Sharing out the kinetic energy in LiH₃⁵⁺ as a piece of the square lattice

Nuclei 1–4, of charges 1, 3, 1, 1, are fixed in the xy plane at (0,0), (0,1), (1,1) and (2,1), in units of 0.8. An electron in ℝ³, at distances r₁, …, r₄ from them, has H = −½Δ − 1/r₁ − 3/r₂ − 1/r₃ − 1/r₄ in atomic units. How well do fragments of fewer than 4 nuclei bound its ground energy E from below?

Bounds are rounded outwards (lower ones down, upper ones up). Gaps, and the percentages of them closed, come from the printed bounds.

The point group is Cs, and no two sites are equivalent. The distances are
site | to 1 | to 2 | to 3 | to 4
1 | 0 | 0.8 | 1.13 | 1.79
2 | 0.8 | 0 | 0.8 | 1.6
3 | 1.13 | 0.8 | 0 | 0.8
4 | 1.79 | 1.6 | 0.8 | 0

If H is an average of Hamiltonians with charges on fewer sites, E is at least the average of their ground energies, since H's ground state is a trial state for each of these fragments. Single atoms do best with charge 6 each and the weights 1/6, 1/2, 1/6 and 1/6, which gives E ≥ −18. For more sites, a search with linear programs picks weights, and charges in steps of 0.5. Pairs are certified in spheroidal coordinates, larger fragments by Birman–Schwinger.

With nearest-neighbour pairs:
−½Δ − 2/r₁ − 4/r₂ (sites 0.8 apart) ≥ −10.599, weight 1/2
−½Δ − 4/r₂ − 2/r₃ (sites 0.8 apart) ≥ −10.599, weight 1/4
−½Δ − 2/r₃ − 4/r₄ (sites 0.8 apart) ≥ −10.599, weight 1/4
The charges add up: (1/2)(2) = 1 on {1}; (1/2)(4) + (1/4)(4) = 3 on {2}; (1/4)(2) + (1/4)(2) = 1 on {3}; (1/4)(4) = 1 on {4}. So E ≥ −(1/2)(10.599) − (1/4)(10.599) − (1/4)(10.599) ≥ −10.599.

With all pairs:
−½Δ − 2.5/r₁ − 3/r₂ (sites 0.8 apart) ≥ −8.080, weight 1/3
−½Δ − 3.5/r₁ − 3.5/r₃ (sites 1.13 apart) ≥ −9.797, weight 1/21
−½Δ − 3/r₂ − 2.5/r₃ (sites 0.8 apart) ≥ −8.080, weight 1/3
−½Δ − 3.5/r₂ − 3.5/r₄ (sites 1.6 apart) ≥ −8.509, weight 2/7
The charges add up: (1/3)(2.5) + (1/21)(3.5) = 1 on {1}; (1/3)(3) + (1/3)(3) + (2/7)(3.5) = 3 on {2}; (1/21)(3.5) + (1/3)(2.5) = 1 on {3}; (2/7)(3.5) = 1 on {4}. So E ≥ −(1/3)(8.080) − (1/21)(9.797) − (1/3)(8.080) − (2/7)(8.509) ≥ −8.285.

With triples:
−½Δ − 1/r₁ − 3/r₂ − 1.5/r₃ (sites 0.8, 1.13, 0.8 apart) ≥ −7.711, weight 2/3
−½Δ − 1/r₁ − 3/r₂ − 3/r₄ (sites 0.8, 1.79, 1.6 apart) ≥ −7.744, weight 1/3
The charges add up: (2/3)(1) + (1/3)(1) = 1 on {1}; (2/3)(3) + (1/3)(3) = 3 on {2}; (2/3)(1.5) = 1 on {3}; (1/3)(3) = 1 on {4}. So E ≥ −(2/3)(7.711) − (1/3)(7.744) ≥ −7.722.

All 4 nuclei together, with 11 Sturmian shells each, give −7.701 ≤ E ≤ −7.659 in 1.7 s. Gaps are measured from −7.659.
fragments | site sets tried | lower | gap/(−E) | previous gap closed | added time
atoms | 4 | −18 | 135% | – | –
nearest-neighbour pairs | 3 | −10.599 | 38% | 72% | 0.7 s
all pairs | 6 | −8.285 | 8.2% | 79% | 0.3 s
triples | 4 | −7.722 | 0.82% | 90% | 6.5 s
About 17% of the last gap is slack in the fragments' own floors, judging by uncertified energies.

By weight, the chosen pairs are 1.04 apart, against 1.15 over all 6 pairs. Searching again without one pair takes −8.285 to −9.856 for {2,4}, −9.604 for {1,2}, −9.604 for {2,3} and −8.289 for {1,3}. The pair bound lets each fragment choose its own state, with these uncertified moments:
state | ⟨−½Δ⟩ | ⟨1/r⟩ at 1 | ⟨1/r⟩ at 2 | ⟨1/r⟩ at 3 | ⟨1/r⟩ at 4
{1,2}, charges 2.5, 3 | 4.52 | 1.87 | 2.64 | – | –
{1,3}, charges 3.5, 3.5 | 5.37 | 2.17 | – | 2.17 | –
{2,3}, charges 3, 2.5 | 4.52 | – | 2.64 | 1.87 | –
{2,4}, charges 3.5, 3.5 | 5.53 | – | 2.01 | – | 2.01
all 4 | 4.6 | 1.30 | 2.98 | 1.36 | 0.666

The nuclei repel by at least 12.06, so the −10.599 from nearest-neighbour pairs, unlike the atoms' bound, puts this geometry above −4.5, the energy of Li²⁺ and 3 distant bare nuclei.